One electron on the bare nuclei of C₄H₆SSi (SMILES [SiH3]c1cccs1)

The 12 nuclei of C₄H₆SSi are fixed by this idealized Z-matrix, in bohr and degrees:
Si1
C2 Si1 3.55
C3 C2 2.6 Si1 133
C4 C3 2.7 C2 113 Si1 180
C5 C4 2.6 C3 112 C2 0
S6 C5 3.25 C4 112 C3 0
H7 Si1 2.8 C2 110 C3 120
H8 Si1 2.8 C2 109 C3 0
H9 Si1 2.8 C2 110 C3 −120
H10 C3 2.05 C2 123 Si1 0
H11 C4 2.05 C3 125 C2 180
H12 C5 2.05 C4 128 C3 180
One nonrelativistic electron in ℝ³ has H = −½Δ − Σ Zᵢ/rᵢ in atomic units. We enclose the deepest levels of this ion, C₄H₆SSi⁵⁹⁺.

Bounds are rounded outwards (lower ones down, upper ones up). Percentages come from the printed numbers.

Near a nucleus Z, the other 11 attract by Φ + U₁ + U₂ + …, where the multipole Uₗ has the angular mean square (Mₗrˡ)²/(2l+1), so M₁ is the field. Its 1s level should be near e = −Z²/2 − Φ. Distances are shown rounded, but all sums use them unrounded.
Si1: Φ = 6/3.55 + 6/5.65 + 6/7.92 + 6/8.11 + 16/5.79 + 3×1/2.8 + 1/6.20 + 1/9.78 + 1/10.0 ≈ 8.449, so e ≈ −106.449. The fields, 0.48 from S6, 0.48 from C2, 0.19 from C3, 0.13 from H7 and 7 more, combine to M₁ = 1.17; M₂ = 0.199 and M₃ = 0.076.
S6: Φ = 14/5.79 + 6/3.27 + 2×6/4.86 + 6/3.25 + 2×1/6.57 + 1/8.12 + 1/6.83 + 1/6.84 + 1/4.63 ≈ 9.505, so e ≈ −137.505. The fields, 0.57 from C5, 0.56 from C2, 0.42 from Si1, 0.25 from C3 and 7 more, combine to M₁ = 1.47; M₂ = 0.273 and M₃ = 0.084.

Cutting space into disjoint balls and their exterior, with Neumann conditions, lowers every level. For a nucleus alone in a ball of radius d, the slopes of hydrogen's regular s and p solutions at Zd give floors, in units of Z²: S (d = 0.9) has its first two levels above −0.501×256 and −0.127×256; Si (d = 1) has its first two levels above −0.501×196 and −0.127×196; C (d = 0.7) has no level under −0.522×36; H (d = 0.6) has no level under −2.557. In S6's ball the others attract by at most Σ Z/(distance − 0.9) ≈ 14/4.89 + 6/2.37 + 2×6/3.96 + 6/2.35 + 2×1/5.67 + 1/7.22 + 1/5.93 + 1/5.94 + 1/3.73, which rounds up to 12.1. The exterior's potential is harmonic, so it is lowest on some ball's surface. For each ball, here are that attraction, the floors under its first two levels, and the floor under the potential on its surface.
ball | others | first | second | surface
Si1 | 10.8 | −109.0 | −35.7 | −24.8
C2 | 18.8 | −37.6 | – | −27.4
C3 | 16.2 | −35.0 | – | −24.8
C4 | 15.3 | −34.1 | – | −23.9
C5 | 16.1 | −34.9 | – | −24.7
S6 | 12.1 | −140.4 | −44.7 | −29.9
H10 (the worst H) | 14.5 | −17.1 | – | −16.2
So at most 2 levels lie under ρ = −44.7, set by S6's second level, and the ground energy is at least −140.4, against −1800 for the united atom. The balls tried give no ρ a full hartree above the 1s levels of C, so those aren't enclosed.

With that count, Temple's lower bound lies about σ²/(−44.7 − e) under the energy of a trial function with variance σ². A plain 1s has σ² ≈ M₁²/Z² + 9M₂²/2Z⁴ + 45M₃²/Z⁶. The factor 1 + Σ Uₗ(1/(lZ²) + r/((l+1)Z)), over l ≤ L, cancels those multipoles and gains about 9M₁²/4Z⁴ + 15M₂²/2Z⁶ + 525M₃²/8Z⁸.
Si1: σ² ≈ 1.17²/196 + 0.199²/8537 + 0.076²/167323 ≈ 0.0070, and with every remainder bounded it is at most 0.0071, costing 0.0071/61.7 = 0.00012. Polarizing gains 8.0×10⁻⁵ + 3.9×10⁻⁸ + 2.6×10⁻¹⁰, and leaves σ² ≤ 5.4×10⁻⁶, 8.5×10⁻⁸, 4.7×10⁻⁸ for L = 1, 2, 3.
S6: σ² ≈ 1.47²/256 + 0.273²/14564 + 0.084²/372827 ≈ 0.0084, and with every remainder bounded it is at most 0.0085, costing 0.0085/92.8 = 9.2×10⁻⁵. Polarizing gains 7.4×10⁻⁵ + 3.3×10⁻⁸ + 1.1×10⁻¹⁰, and leaves σ² ≤ 5.5×10⁻⁶, 6.0×10⁻⁸, 4.0×10⁻⁸ for L = 1, 2, 3.

Lehmann's method treats the 2 functions together: if (H−λ)(H−ρ) is negative on the span of m of them, m levels lie between λ and ρ. Terms between sites are bounded by Cauchy–Schwarz. This and Ritz's upper bounds take 0.2 s of interval arithmetic. The table has each level's enclosure without polarization, its widths before rounding as L grows, and the best enclosure.
level | near | L=0 | widths at L=1, 2, 3 | best | width/Φ
1 | S6 | [−137.505101, −137.505009] | 6×10⁻⁸, 6×10⁻¹⁰, 4×10⁻¹⁰ | [−137.505083705, −137.505083704] | 1×10⁻⁸%
2 | Si1 | [−106.44871, −106.44858] | 9×10⁻⁸, 1×10⁻⁹, 7×10⁻¹⁰ | [−106.448669633, −106.448669631] | 2×10⁻⁸%

To more digits Si1's e is in [−106.4485892, −106.4485891], so level 2 lies between 8.04×10⁻⁵ and 8.06×10⁻⁵ below it. The balls' −140.4 was 2.1% too low.